Ground-state bootstrap of a tetrahedron of double wells

On the whole of ℝ⁴, with ħ = 1, H = ½(p_x² + p_y² + p_z² + p_w²) + V and
  V = −0.5(x² + y² + z² + w²) + 0.25(x⁴ + y⁴ + z⁴ + w⁴) + [(x − w)² + (x − y)² + (x − z)² + (y − w)² + (y − z)² + (z − w)²].
Bound the ground energy E₀ on both sides.

Bounds, including derived ones, are rounded outwards (lower ones down, upper ones up). Widths and growth factors come from the printed numbers, and keep two significant digits.

Expanded, V = 0.25x⁴ + 0.25y⁴ + 0.25z⁴ + 0.25w⁴ + 2.5x² − 2xy − 2xz − 2xw + 2.5y² − 2yz − 2yw + 2.5z² − 2zw + 2.5w². The ground state is invariant under (x, y, z, w) → (−x, −y, −z, −w), (z, w) → (w, z), (y, z) → (z, y) and (x, y) → (y, x). The partial derivatives of V are
  V_x = x³ + 5x − 2y − 2z − 2w
  V_y = y³ − 2x + 5y − 2z − 2w
  V_z = z³ − 2x − 2y + 5z − 2w
  V_w = w³ − 2x − 2y − 2z + 5w
Stationarity, ⟨[H, O]⟩ = 0, gives
  O = xp_x: ⟨p_x²⟩ = ⟨x⁴⟩ + 5⟨x²⟩ − 2⟨xy⟩ − 2⟨xz⟩ − 2⟨xw⟩
So E₀ = ⟨ε⟩, with ε = 0.75x⁴ + 0.75y⁴ + 0.75z⁴ + 0.75w⁴ + 5x² − 4xy − 4xz − 4xw + 5y² − 4yz − 4yw + 5z² − 4zw + 5w².

Every state has ⟨O†O⟩ ≥ 0, and the ground state also has ⟨O†[H, O]⟩ ≥ 0, as O cannot lower its energy. For O = ∂_x + W, with a polynomial W, these are ⟨P⟩ ≥ 0 and ⟨N⟩ ≥ 0, where
  P = xV_x + W² − W_x, N = ½V_xx − 2WV_x + 0.5|∇W|², and likewise in the other variables.

From below:
  O = ∂_x + 2.1x − 0.7y − 0.7z − 0.7w: P₁ = x⁴ + 9.41x² − 4.94xy − 4.94xz − 4.94xw + 0.49y² + 0.98yz + 0.98yw + 0.49z² + 0.98zw + 0.49w² − 2.1
  O = ∂_y − 0.7x + 2.1y − 0.7z − 0.7w: P₂ = y⁴ + 0.49x² − 4.94xy + 0.98xz + 0.98xw + 9.41y² − 4.94yz − 4.94yw + 0.49z² + 0.98zw + 0.49w² − 2.1
  O = ∂_z − 0.7x − 0.7y + 2.1z − 0.7w: P₃ = z⁴ + 0.49x² + 0.98xy − 4.94xz + 0.98xw + 0.49y² − 4.94yz + 0.98yw + 9.41z² − 4.94zw + 0.49w² − 2.1
  O = ∂_w − 0.7x − 0.7y − 0.7z + 2.1w: P₄ = w⁴ + 0.49x² + 0.98xy + 0.98xz − 4.94xw + 0.49y² + 0.98yz − 4.94yw + 0.49z² − 4.94zw + 9.41w² − 2.1
  ε − 0.5P₁ − 0.5P₂ − 0.5P₃ − 0.5P₄ = 0.25x⁴ + 0.25y⁴ + 0.25z⁴ + 0.25w⁴ − 0.44x² − 0.04xy − 0.04xz − 0.04xw − 0.44y² − 0.04yz − 0.04yw − 0.44z² − 0.04zw − 0.44w² + 4.2
This is 3.18 plus a sum of squares, whose exact Gram matrix has size 11.
Hence E₀ ≥ 3.18.

From above:
  O = ∂_x + 2.7x − 0.18y − 0.18z − 0.18w: N₅ = −5.4x⁴ + 0.36x³y + 0.36x³z + 0.36x³w − 25.5x² + 12.6xy + 12.6xz + 12.6xw − 0.72y² − 1.44yz − 1.44yw − 0.72z² − 1.44zw − 0.72w² + 6.1936
  O = ∂_y − 0.18x + 2.7y − 0.18z − 0.18w: N₆ = 0.36xy³ − 5.4y⁴ + 0.36y³z + 0.36y³w − 0.72x² + 12.6xy − 1.44xz − 1.44xw − 25.5y² + 12.6yz + 12.6yw − 0.72z² − 1.44zw − 0.72w² + 6.1936
  O = ∂_z − 0.18x − 0.18y + 2.7z − 0.18w: N₇ = 0.36xz³ + 0.36yz³ − 5.4z⁴ + 0.36z³w − 0.72x² − 1.44xy + 12.6xz − 1.44xw − 0.72y² + 12.6yz − 1.44yw − 25.5z² + 12.6zw − 0.72w² + 6.1936
  O = ∂_w − 0.18x − 0.18y − 0.18z + 2.7w: N₈ = 0.36xw³ + 0.36yw³ + 0.36zw³ − 5.4w⁴ − 0.72x² − 1.44xy − 1.44xz + 12.6xw − 0.72y² − 1.44yz + 12.6yw − 0.72z² + 12.6zw − 25.5w² + 6.1936
  −ε − 0.177N₅ − 0.177N₆ − 0.177N₇ − 0.177N₈ = 0.2058x⁴ − 0.06372x³y − 0.06372x³z − 0.06372x³w − 0.06372xy³ − 0.06372xz³ − 0.06372xw³ + 0.2058y⁴ − 0.06372y³z − 0.06372y³w − 0.06372yz³ − 0.06372yw³ + 0.2058z⁴ − 0.06372z³w − 0.06372zw³ + 0.2058w⁴ − 0.10418x² + 0.04936xy + 0.04936xz + 0.04936xw − 0.10418y² + 0.04936yz + 0.04936yw − 0.10418z² + 0.04936zw − 0.10418w² − 4.3850688
This is −4.46 plus a sum of squares, whose exact Gram matrix has size 11.
Hence E₀ ≤ 4.46.

Give weight 1 to x, y, z and w and weight 2 to each momentum. Both conditions, for all O up to a total weight, and stationarity, for products of two such O, form a semidefinite program in the moments. Its least and greatest ⟨H⟩ bound E₀, and its duals are checked exactly. The width between the bounds is relative to the zero-point energy, E₀ − min V ≈ 4.99.

constraints | free moments | lower | upper | width | seconds
⟨V⟩ with position moments only | 7 | −1.0001 | none | — | 0.05
weight 2, without ⟨O†[H, O]⟩ ≥ 0 | 7 | 3.27 | none | — | 0.08
weight 2 (19 operators) | 7 | 3.27 | 4.36 | 0.22 | 0.1
weight 3 (55 operators) | 18 | 3.971 | 4.085 | 0.023 | 0.5
weight 4 (140 operators) | 40 | 3.98669 | 4.009 | 0.0045 | 2
weight 5 (316 operators) | 83 | 3.9869259 | 3.98706 | 2.7×10⁻⁵ | 12
weight 6 (660 operators) | 161 | 3.98692774 | 3.98692801 | 5.4×10⁻⁸ | 130

Trial states give E₀ ≤ 4.45 (Hartree product) and E₀ ≤ 3.98692832 (15 oscillator states a variable). The bootstrap's upper bound passes the first at weight 2.

With constraints left out at weight 4, each bound's distance from the opposite end of the best interval, [3.98692774, 3.98692801], grows by the factor in brackets:

restriction | lower | upper
momenta appear in no product | 3.964 (×96) | 4.17 (×8.3)
no product of two momenta | 3.9853 (×6.8) | 4.024 (×1.7)
no O above weight 2 mixes three variables | 3.98642 (×2.1) | 4.011 (×1.1)
⟨O†O⟩ only without momenta | 3.75 (×1000) | 4.051 (×2.9)
⟨O†O⟩ only to weight 3 | 3.9782 (×37) | 4.047 (×2.7)

The same constraints bound other means. The further columns are uncertified.

mean of | certified at weight 4 | a loose optimum at weight 2, without ⟨O†[H, O]⟩ ≥ 0 | Hartree product state
x² | [0.481, 0.513] | 1.020 | 0.63
xy | [0.307, 0.341] | 0.84 | 0.43
x⁴ | [0.585, 0.642] | 1.040 | 0.78
p_x² | [1.143, 1.163] | 1.08 | 1.31

The loose optimum has ⟨x⁴⟩/⟨x²⟩² = 1.00, as if |x| took a single value, while the true ratio is in [2.22, 2.78]. The covariance of x and y is in [0.307, 0.341], so they are correlated. The variance of x is at least 0.481, so the dipole sum rule makes its polarizability at least 4 × 0.481² ≥ 0.925.